Anticommutation bounds for the Kitaev–Γ model on a 6-site fragment of the triangular lattice

With Pauli matrices X, Y, Z on 6 sites, H is the sum of
−2XᵢXⱼ − YᵢZⱼ − ZᵢYⱼ on i–j = 1–5, 2–6
−2YᵢYⱼ − XᵢZⱼ − ZᵢXⱼ on i–j = 1–6, 2–3, 4–5
−2ZᵢZⱼ − XᵢYⱼ − YᵢXⱼ on i–j = 1–2, 5–6
Bound its lowest eigenvalue E₀.

Bounds, including those on the stars' eigenvalues, are rounded outwards (lower ones down, upper ones up). Percentages come from the printed bounds.

The 21 terms alone give E₀ ≥ −7×2 − 14×1 = −28. If strings P anticommute in pairs, (Σ cP)² = Σ c². Split H into such groups, and add up their minima:
  −2X₁X₅ − 2Y₄Y₅ − 2Z₅Z₆ ≥ −√12
  −Y₁Z₅ − Z₁X₆ − X₅Y₆ ≥ −√3
  −Z₁Y₅ − X₁Z₆ − Y₁X₂ ≥ −√3
  −2X₂X₆ − 2Y₂Y₃ − 2Z₁Z₂ ≥ −√12
  −Y₂Z₆ − 2Y₁Y₆ − Y₅X₆ ≥ −√6
  −Z₂Y₆ − X₂Z₃ − X₁Y₂ ≥ −√3
  −Z₂X₃ ≥ −1
  −X₄Z₅ ≥ −1
  −Z₄X₅ ≥ −1
So E₀ ≥ −2×√12 − 3×√3 − √6 − 3×1 ≥ −17.574.

Halving some terms between two groups does better:
  −X₁X₅ − 2Y₁Y₆ − Z₅Z₆ ≥ −√6
  −X₁X₅ − 2Y₄Y₅ − Z₅Z₆ ≥ −√6
  −0.5Y₁Z₅ − X₁Z₆ − 0.5Y₅X₆ ≥ −√1.5
  −0.5Y₁Z₅ − Z₄X₅ − 0.5Y₅X₆ ≥ −√1.5
  −Z₁Y₅ − X₄Z₅ − X₅Y₆ ≥ −√3
  −2X₂X₆ − 2Y₂Y₃ − 2Z₁Z₂ ≥ −√12
  −Y₂Z₆ − Z₂X₃ − Y₁X₂ ≥ −√3
  −0.5Z₂Y₆ − Z₁X₆ − 0.5X₁Y₂ ≥ −√1.5
  −0.5Z₂Y₆ − X₂Z₃ − 0.5X₁Y₂ ≥ −√1.5
So E₀ ≥ −2×√6 − 4×√1.5 − 2×√3 − √12 ≥ −16.727.

Or split H into stars, each with half of each of one site's bonds. Their lowest eigenvalues are at least −3.346 for {1,2,5,6} and −2 for {3,4}, so E₀ ≥ −17.384.

From above, take a stabilizer state with Y₁Y₆ = X₁Z₆ = Y₂Y₃ = X₂Z₃ = Y₄Y₅ = X₄Z₅ = +1. Then Z₁X₆ = Y₁Y₆·X₁Z₆ = +1, Z₂X₃ = Y₂Y₃·X₂Z₃ = +1 and Z₄X₅ = Y₄Y₅·X₄Z₅ = +1. The other 12 terms average 0, as each anticommutes with one of these (X₁X₅ with Y₁Y₆, Y₁Z₅ with X₁Z₆, Z₁Y₅ with Y₁Y₆, X₂X₆ with Y₁Y₆, Y₂Z₆ with Y₁Y₆, Z₂Y₆ with X₁Z₆, Z₁Z₂ with Y₁Y₆, X₁Y₂ with Y₁Y₆, …). So E₀ ≤ −3×2 − 6×1 = −12.

Diagonalization certifies −14.86884 ≤ E₀ ≤ −14.86883. Relative to that upper bound, the groups are 12% off, the stars 17% and the stabilizer state 19%. A moment bound minimizes ⟨H⟩ requiring only ⟨O†O⟩ ≥ 0, for O in the span of 1 and:
  the 18 single Paulis (72 moments after symmetry): E₀ ≥ −24.001, 61% off
  the 21 terms, knowing only which anticommute (Lovász): E₀ ≥ −16.493, 11% off
  the terms, with their true products (71 moments): E₀ ≥ −15.905, 7.0% off
  + all strings on a site or bond (405 moments, 0.1 s): E₀ ≥ −14.948, 0.53% off
  + products of touching terms (641 moments, 0.8 s): E₀ ≥ −14.86884, <0.001% off
  + products of any two terms (837 moments, 3 s): E₀ ≥ −14.86884, <0.001% off

Uncertified means of each type of term:
term | Lovász | last relaxation | a ground state
XX | 0.485 | 0.355 | 0.355
YZ | 0.485 | 0.356 | 0.356
ZY | 0.485 | 0.356 | 0.356
YY | 0.728 | 0.761 | 0.761
XZ | 0.728 | 0.769 | 0.769
ZX | 0.728 | 0.769 | 0.769
ZZ | 0.485 | 0.355 | 0.355
XY | 0.485 | 0.356 | 0.356
YX | 0.485 | 0.356 | 0.356